Choosing N-representability conditions beyond P, Q and G: 10 electrons in 7 orbitals of the molecule C=NF

The molecule CH₂FN (SMILES C=NF). It lies in the xy plane. Bond lengths in Å: C–N 1.25; N–F 1.39. We keep 10 electrons in 7 localized RHF/cc-pVDZ orbitals, and freeze the other 14. Filled in the mean field: 1 = σ(N–F), 2 = p(F), 3 = pz(F), 4 = sp(N), 5 = πz(C–N). Empty: 6 = πz*(C–N), 7 = σ*(N–F).

H = Σ h_pq E_pq + ½ Σ (pq|rs)(E_pq E_rs − δ_qr E_ps), where E_pq = a_p†a_q + b_p†b_q, and a and b annihilate up and down electrons. Our bounds are for this finite model, defined by these rounded integrals, with h_pq = h_qp, (pq|rs) = (qp|rs) = (rs|pq) and all others zero. Repulsion integrals under 8 were replaced by their mean field. All energies are in millihartree.
h11 = −6270, h22 = −5727, h33 = −5711, h44 = −4583, h55 = −3925, h66 = −3514, h77 = −5094, h12 = 27, h14 = −197, h17 = 468, h24 = 69, h35 = −138, h36 = −239, h47 = −277, h56 = 794
(11|11) = 844, (11|22) = 707, (11|33) = 704, (11|44) = 468, (11|55) = 400, (11|66) = 392, (11|77) = 719, (22|22) = 907, (22|33) = 810, (22|44) = 325, (22|55) = 291, (22|66) = 290, (22|77) = 582, (33|33) = 891, (33|44) = 324, (33|55) = 295, (33|66) = 294, (33|77) = 581, (44|44) = 790, (44|55) = 492, (44|66) = 485, (44|77) = 574, (55|55) = 520, (55|66) = 511, (55|77) = 462, (66|66) = 536, (66|77) = 455, (77|77) = 724
(12|12) = 49, (13|13) = 50, (14|14) = 20, (15|15) = 10, (16|16) = 9, (17|17) = 211, (23|23) = 44, (27|27) = 24, (36|36) = 15, (37|37) = 24, (45|45) = 41, (46|46) = 48, (47|47) = 54, (56|56) = 154, (57|57) = 17, (67|67) = 19
(11|14) = 27, (11|17) = −106, (11|35) = 18, (11|36) = 38, (11|47) = 62, (11|56) = −110, (22|17) = −213, (22|36) = 70, (22|47) = 49, (22|56) = −56, (33|17) = −209, (33|36) = 81, (33|47) = 49, (33|56) = −58, (44|12) = −14, (44|14) = 16, (44|17) = 136, (44|35) = 15, (44|36) = −14, (44|47) = −8, (44|56) = −173, (55|17) = 96, (55|36) = −23, (55|47) = −10, (55|56) = −51, (66|17) = 90, (66|36) = −26, (66|56) = −19, (77|14) = 21, (77|17) = 9, (77|35) = 15, (77|36) = 20, (77|47) = 36, (77|56) = −142
(12|27) = −31, (13|15) = 9, (13|37) = −29, (13|45) = 8, (13|46) = −9, (13|67) = −11, (14|17) = 16, (14|47) = 29, (14|56) = −12, (15|16) = −9, (15|46) = −8, (15|57) = 12, (15|67) = −12, (16|45) = −8, (16|46) = 9, (16|57) = −11, (16|67) = 12, (17|36) = −39, (17|47) = −10, (17|56) = −48, (35|56) = −17, (45|46) = −42, (45|67) = −10, (46|57) = −9, (46|67) = 12, (47|56) = −10, (57|67) = −17

How cheaply can we bound the energy E of the lowest singlet to within 0.7? The variational 2-RDM (two-electron reduced density matrix) lower bound, or bootstrap, is a semidefinite program. Its unknowns are the one- and two-body moments (expectation values), and it minimizes ⟨H⟩ under conditions that the true state meets. The moments that it finds, the minimizer, need not be those of any state. They can be taken real, and averaged over spin rotations and the changes of orbitals' signs that leave H unchanged. We start with the sum rules ⟨N⟩ = 10, ⟨E_pq N⟩ = 10⟨E_pq⟩ and ⟨S²⟩ = 0, and with ⟨O†O⟩ ≥ 0 for every O that removes two electrons (the P condition), adds two (Q) or moves one (G). At each step we try further conditions, going on to larger ones, up to a limit, if none gains much. We shortlist them by their results, and from that list keep the cheapest that meets the target, or else the cheapest that gains at least two thirds as much as the best.

For orbital 1, say, α1 = a1†a1, β1 = b1†b1, α1′ = 1 − α1, n1 = E11, m1 = 2 − n1, and z1 and d1 project on zero and double occupation. A configuration lists the number of electrons in each orbital. The upper bound comes from a truncated configuration-interaction (CI) trial state, here multireference CISD (up to two electrons moved from 2222200 or 2222020), at −29709.89. Its main configurations, with their weights rounded down, are 2222200 94.0%, 2222020 3.8%, 0222202 1.0%, 1222111 0.16%, 1212211 0.16%, 2220202 0.14%. We build several such states with the help of full CI, which is affordable here, and pick one with a small error. Full CI also guides the search, by showing how much is left to gain. Numbers are computed in floating point unless they are called proved. Proved bounds are rounded outwards. Unproved energies and gains can be off by 1 in their last digit, as we round them so that they add up. Working uses the printed numbers, an expectation value given without working uses the unrounded moments, and a 0 may be a small number rounded.

Step 1. P, Q and G give −29713.28, which leaves a gap of 3.39. We show a few of the moments, rounded, in units of 10⁻⁴. We mostly pick ones that differ a lot from the trial state's, or that a test below depends on.
moment | meaning | trial state | minimizer
d7 | σ*(N–F) doubly occupied | 142 | 164
m1n6 | holes in σ(N–F) times electrons in πz*(C–N) | 56 | 146
m1n7 | holes in σ(N–F) times electrons in σ*(N–F) | 511 | 579
n6n7 | electrons in πz*(C–N) times electrons in σ*(N–F) | 63 | 221
E41² | a pair from σ(N–F) to sp(N) | 84 | 106
E51E76 | electrons from σ(N–F) to πz(C–N) and from πz*(C–N) to σ*(N–F) | 195 | 378
E61E75 | electrons from σ(N–F) to πz*(C–N) and from πz(C–N) to σ*(N–F) | 25 | 533
Against the trial state, the minimizer changes the terms of H that move no electrons by +5.8. Among the others, it saves most on moving two electrons from σ(N–F) and πz(C–N) to πz*(C–N) and σ*(N–F) (−1.8), then a pair from σ(N–F) to σ*(N–F) (−1.5), then a pair from sp(N) to σ*(N–F) (−1.2).
With K = n6 + n7 electrons excited, ⟨K(K − 1)⟩/⟨K⟩ would be 1 for double excitations alone. It is 1.03 in the trial state and 1.25 in the minimizer, whose excitations come in larger bunches.

To find the numbered tests, we scan thousands of simple inequalities at the minimizer, and pick a few that it breaks, favouring short ones with a large estimated gain. For contrast, we sometimes add one that it meets.

Erdahl's T1 condition is ⟨O†O + OO†⟩ ≥ 0 for any sum O of products of three annihilators. The three-body terms cancel.
(1) This tests the amplitude for moving a pair from σ(N–F) to sp(N) with the T1 operators u = a1b1a7, v = a4b4a7 and w = a5b5a7, writing (u,v) for ⟨u†v + vu†⟩.
(u,u) = ⟨α1β1α7 + α1′β1′α7′⟩ = ⟨α7 + α1′β1′ − α1′α7 − β1′α7⟩ = 181 + 123 − 151 − 138 = 15
(v,v) = ⟨α4β4α7 + α4′β4′α7′⟩ = ⟨α7 + α4′β4′ − α4′α7 − β4′α7⟩ = 181 + 43 − 38 − 40 = 146
(w,w) = ⟨α5β5α7 + α5′β5′α7′⟩ = ⟨α7 + α5′β5′ − α5′α7 − β5′α7⟩ = 181 + 397 − 27 − 33 = 518
(u,v) = ⟨a4†b4†b1a1⟩ = 53
(u,w) = ⟨a5†b5†b1a1⟩ = 6
(v,w) = ⟨a5†b5†b4a4⟩ = 90
For O = 16u − 6v + w, (O,O) = 256(15) + 36(146) + 518 − 192(53) + 32(6) − 12(90) = −1450, which is impossible. The trial state gives 2862.

T2 is like T1, but for products of a creator followed by two annihilators.
(2) This tests the amplitude for moving two electrons from σ(N–F) and πz*(C–N) to πz(C–N) and σ*(N–F) with the T2 operators u = b7†a1a7, v = b6†a5a7 and w = b7†a5a6.
(u,u) = ⟨α1α7β7′ + α1′α7′β7⟩ = ⟨α7 − α1′α7 + α1′β7 − α7β7⟩ = 181 − 151 + 138 − 164 = 4
(v,v) = ⟨α5β6′α7 + α5′β6α7′⟩ = ⟨α7 + α5′β6 − α5′α7 − β6α7⟩ = 181 + 411 − 27 − 61 = 504
(w,w) = ⟨α5α6β7′ + α5′α6′β7⟩ = ⟨α6 − α5′α6 + α5′β7 − α6β7⟩ = 467 − 419 + 33 − 61 = 20
(u,v) = ⟨−a5†b7†b6a1⟩ = −92
(u,w) = ⟨a1†a7†a6a5⟩ = 0
(v,w) = ⟨−a7†b7†b6a6⟩ = −38
For O = 6u + v + w, (O,O) = 36(4) + 504 + 20 + 12(−92) + 12(0) + 2(−38) = −512, which is impossible. The trial state gives 280. Mixing in 512/792 ≈ 65% of the trial state would repair it, so alone it can close at most that much of the gap.

T2′ extends T2 by letting each of its two squares add its own single annihilators, on any of the same orbitals, to O. Braces limit O to some orbitals. Three sets in braces give the orbitals for each of O's three factors. Doublet or quartet limits O to that spin.
A condition's cost is its number of Lagrange multipliers: one for an equation or inequality, and r(r + 1)/2 for each spin block with r rows, which makes 3724 for P, Q and G. Its least eigenvalue is that of its matrix at the current minimizer, in the moments' units, with a row for each distinct product of operators. Its gain is the rise in the bound when we add it and solve again.
To search for good orbitals for a type of condition, we estimate the gains of many choices, solve with up to three of the most promising, and list the best. Other candidates may just take the orbitals of a numbered test. In all we solve with 12 conditions, and list 7.
condition | cost | least eigenvalue | gain
(2) alone | 1 | – | 0.25
(2) with any coefficients | 6 | −13 | 0.26
(1) with any coefficients | 6 | −5.1 | 0.04
T2′ on {1,4,7} | 606 | −14 | 0.30
T2 on {1,4,7}†{5,6}{1,4,7} | 837 | −34 | 0.75
doublet T1 on {1,7}{1,4,5,7}{3,4,5,6,7} | 903 | −13 | 0.29
doublet T2 on {1,4,7}†{3,5,6}{5,6,7} | 903 | −27 | 0.41
We keep T2 on {1,4,7}†{5,6}{1,4,7}, and the gap falls to 2.64.

Step 2.
moment | meaning | trial state | minimizer
m1n7 | holes in σ(N–F) times electrons in σ*(N–F) | 511 | 564
m4n6 | holes in sp(N) times electrons in πz*(C–N) | 48 | 124
m5n6 | holes in πz(C–N) times electrons in πz*(C–N) | 1595 | 1631
n6n7 | electrons in πz*(C–N) times electrons in σ*(N–F) | 63 | 226
E61E75 | electrons from σ(N–F) to πz*(C–N) and from πz(C–N) to σ*(N–F) | 25 | 293
⟨K(K − 1)⟩/⟨K⟩ is 1.25, against 1.03 in the trial state.

(3) This tests the amplitude for moving an electron from σ(N–F) to sp(N) with the T2 operators u = b6†a1a7, v = b6†a4a7 and w = b7†a1a6.
(u,u) = ⟨α1β6′α7 + α1′β6α7′⟩ = ⟨α7 + α1′β6 − α1′α7 − β6α7⟩ = 184 + 34 − 148 − 63 = 7
(v,v) = ⟨α4β6′α7 + α4′β6α7′⟩ = ⟨α7 + α4′β6 − α4′α7 − β6α7⟩ = 184 + 30 − 40 − 63 = 111
(w,w) = ⟨α1α6β7′ + α1′α6′β7⟩ = ⟨α6 − α1′α6 + α1′β7 − α6β7⟩ = 455 − 33 + 134 − 63 = 493
(u,v) = ⟨−a4†a1β6 + a4†a1α7⟩ = −4 + 32 = 28
(u,w) = ⟨−a7†b7†b6a6⟩ = −52
(v,w) = 0
For O = 12u − 3v + w, (O,O) = 144(7) + 9(111) + 493 − 72(28) + 24(−52) − 6(0) = −764, which is impossible. The trial state gives 2073. So alone it can close at most 764/2837 ≈ 27% of the gap.

(4) This tests the amplitude for moving a pair from sp(N) to πz*(C–N) with the T1 operators u = a5a6b6, v = a3a6b6 and w = a4b4a5.
(u,u) = ⟨α5α6β6 + α5′α6′β6′⟩ = ⟨α5′ − α5′α6 − α5′β6 + α6β6⟩ = 413 − 411 − 404 + 416 = 14
(v,v) = ⟨α3α6β6 + α3′α6′β6′⟩ = ⟨α3′ − α3′α6 − α3′β6 + α6β6⟩ = 28 − 27 − 9 + 416 = 408
(w,w) = ⟨α4β4α5 + α4′β4′α5′⟩ = ⟨1 − α4′ − β4′ − α5′ + α4′β4′ + α4′α5′ + β4′α5′⟩ = 10000 − 48 − 48 − 413 + 41 + 8 + 10 = 9550
(u,v) = ⟨−a5†a3 + a5†a3α6 + a5†a3β6⟩ = −43 + 42 + 47 = 46
(u,w) = ⟨a6†b6†b4a4⟩ = −411
(v,w) = 0
For O = 20u − 2v + w, (O,O) = 400(14) + 4(408) + 9550 − 80(46) + 40(−411) − 4(0) = −3338, which is impossible. The trial state gives 2017.

We solve with 14 conditions, and list 8.
condition | cost | least eigenvalue | gain
(3) alone | 1 | – | 0.03
(4) with any coefficients | 6 | −9.4 | 0.09
T1 on {3,5}{4,6}{4,6} | 39 | −9.6 | 0.09
T2 on {4,7}†{1,4,7}{1,4,7} | 192 | −7.1 | 0.05
T2′ on {1,4,7} | 606 | −8.8 | 0.15
doublet T2 on {1,2,4,7}†{3,5,6}{3,5,6} | 666 | −13 | 0.19
doublet T1 on {1,4,5,6,7} | 820 | −18 | 0.36
doublet T2 on {1,4,7}†{3,5,6}{5,6,7} | 903 | −13 | 0.17
We keep doublet T1 on {1,4,5,6,7}, and the gap falls to 2.28.

Step 3.
moment | meaning | trial state | minimizer
m4n6 | holes in sp(N) times electrons in πz*(C–N) | 48 | 104
m5n7 | holes in πz(C–N) times electrons in σ*(N–F) | 49 | 101
n6n7 | electrons in πz*(C–N) times electrons in σ*(N–F) | 63 | 182
E71 | an electron from σ(N–F) to σ*(N–F) | 203 | 194
E61E75 | electrons from σ(N–F) to πz*(C–N) and from πz(C–N) to σ*(N–F) | 25 | 223
⟨K(K − 1)⟩/⟨K⟩ is 1.20, against 1.03 in the trial state.

(5) X = n6 − m3 − m5, the electrons in pz(F), πz(C–N) and πz*(C–N) less 4, takes integer values, so X² ≥ X.
⟨X⟩ = ⟨n6 − m3 − m5⟩ = 916 − 59 − 832 = 25
⟨X²⟩ = ⟨m3 + m5 + n6 + 2 z3 + 2 z5 + 2 d6 + 2 m3m5 − 2 m3n6 − 2 m5n6⟩ = 59 + 832 + 916 + 2(6) + 2(393) + 2(425) + 2(21) − 2(85) − 2(1643) = 41
⟨½X(X − 1)⟩ = ½(41) − ½(25) = 8, so it holds. The trial state gives 17.3.

We can ask that a few orbitals have a positive reduced density matrix, with only the electron numbers and spins that the other orbitals can complete. Its higher moments are new unknowns, shared with any other condition on those orbitals. A density matrix has a row for each allowed state. Higher moments are chosen to make the least eigenvalue as large as possible, even where kept conditions share them.
We solve with 20 conditions, and list 10.
condition | cost | least eigenvalue | gain
density matrix of {3,5,6} | 91 | −0.18 | 0.02
doublet T2 on {3,5,6}†{1,4}{1,7} | 231 | −4.7 | 0.02
T2 on {3,5,6}†{1,4}{1,7} | 276 | −4.7 | 0.04
T2′ on {1,4,7} | 606 | −5.1 | 0.04
doublet T2 on {1,2,4,7}†{3,5,6}{3,5,6} | 666 | −8.9 | 0.11
doublet T1 on {3,5,6}{1,3,4,6}{1,4,5,6} | 741 | −5.6 | 0.09
T1 on {1,2,3,4,7} | 875 | −6.3 | 0.13
density matrices of {1,2,4,7} and {3,4,5,6} | 1014 | −0.54 | 0.56
T2 on {3,5,6}†{1,4,7}{3,5,6} | 1863 | −9.4 | 0.26
doublet T1 on {1,4,5,6}{3,4,5,7}{1,3,5,6,7} | 2211 | −7.6 | 0.26
We keep the density matrices of {1,2,4,7} and {3,4,5,6}, and the gap falls to 1.72.

Step 4.
moment | meaning | trial state | minimizer
m3 | holes in pz(F) | 38 | 58
m1n6 | holes in σ(N–F) times electrons in πz*(C–N) | 56 | 102
n6n7 | electrons in πz*(C–N) times electrons in σ*(N–F) | 63 | 145
E71 | an electron from σ(N–F) to σ*(N–F) | 203 | 191
E71E65 | electrons from σ(N–F) to σ*(N–F) and from πz(C–N) to πz*(C–N) | 685 | 762
Against the trial state, the minimizer changes the terms of H that move no electrons by +4.22. Among the others, it saves most on moving an electron from σ(N–F) to σ*(N–F) (−0.88), then two electrons from σ(N–F) and πz(C–N) to πz*(C–N) and σ*(N–F) (−0.78), then a pair from σ(N–F) to σ*(N–F) (−0.71).

We solve with 11 conditions, and list 6.
condition | cost | least eigenvalue | gain
doublet T1 on {1,4,5,6,7}{1,4,5,6,7}{3,4,5,6,7} | 2145 | −4.6 | 0.09
doublet T1 on {1,4,5,6}{3,4,5,7}{1,3,5,6,7} | 2211 | −5.3 | 0.09
doublet T2 on {1,4,5,7}†{1,4,7}{1,5,6} | 2346 | −2.8 | 0.05
T1 on {1,3,4,5,6,7} | 2695 | −5.7 | 0.11
quartet T2 on {1,3,4,5,6,7} | 4095 | −9.3 | 0.63
T1 on {1,4,5,6,7}{1,4,5,6,7}{2,3,4,5,6,7} | 4560 | −4.8 | 0.10
We keep quartet T2 on {1,3,4,5,6,7}, and the gap falls to 1.09.

Step 5.
moment | meaning | trial state | minimizer
m3 | holes in pz(F) | 38 | 48
n7 | electrons in σ*(N–F) | 325 | 348
n6n7 | electrons in πz*(C–N) times electrons in σ*(N–F) | 63 | 94
E71 | an electron from σ(N–F) to σ*(N–F) | 203 | 189
E71² | a pair from σ(N–F) to σ*(N–F) | −2115 | −2143

A triangle inequality says that the probabilities of an occupation pattern on three spin orbitals and of its opposite have a nonnegative sum.
We solve with 10 conditions, and list 9.
condition | cost | least eigenvalue | gain
density matrix of {1,2,4,5} | 507 | −0.06 | 0.03
all triangle inequalities | 728 | 0.57 | 0.00
T1 on {1,3,4,5,6,7} | 2695 | −0.69 | 0.01
doublet T2 on {1,2,4,5,7}†{2,4,5}{1,4,5,6} | 5050 | −0.47 | 0.00
doublet T1 | 6328 | −1.9 | 0.04
all of T1 | 6958 | −1.9 | 0.04
quartet T2 | 10878 | −1.5 | 0.07
T2 on {1,2,3,4,5,6,7}†{1,4,5,7}{1,2,4,5,6,7} | 30051 | −3.0 | 0.15
T2′ on {1,3,4,5,6,7} | 30201 | −8.5 | 0.50
The last addition has cut the gain of T1 on {1,3,4,5,6,7} from 0.11 to 0.01. We keep T2′ on {1,3,4,5,6,7}, and the gap falls to 0.59.

These five additions cost 36967, and meet the target. Leaving out each addition in turn would lose 0.00, 0.00, 0.01, 0.00 and 0.50. So quartet T2 on {1,3,4,5,6,7}, the costliest that the target can spare, could now be dropped, which would save 4095 and leave a gap of 0.59. For comparison, P, Q and G would leave 2.32 with all of T1 at a cost of 6958, or 0.55 with all of T2′ at a cost of 74781.

For the conditions that we kept, the Lagrange multipliers write H as a constant plus terms with nonnegative expectation values (a sum-of-squares certificate, too long to print). Rounding them and the trial state, checking in exact arithmetic and rounding the result outwards proves −29710.48 ≤ E ≤ −29709.88.
Evaluating the certificate in the trial state shows where the remaining gap is, rounded so as to add up: 0.05 in Q, 0.01 in the density matrices of {1,2,4,7} and {3,4,5,6}, 0.01 in quartet T2 on {1,3,4,5,6,7} and 0.52 in T2′ on {1,3,4,5,6,7}. The other conditions have under 0.01 each. Full CI gives −29710.41, so 0.52 of the gap is the trial state's own error.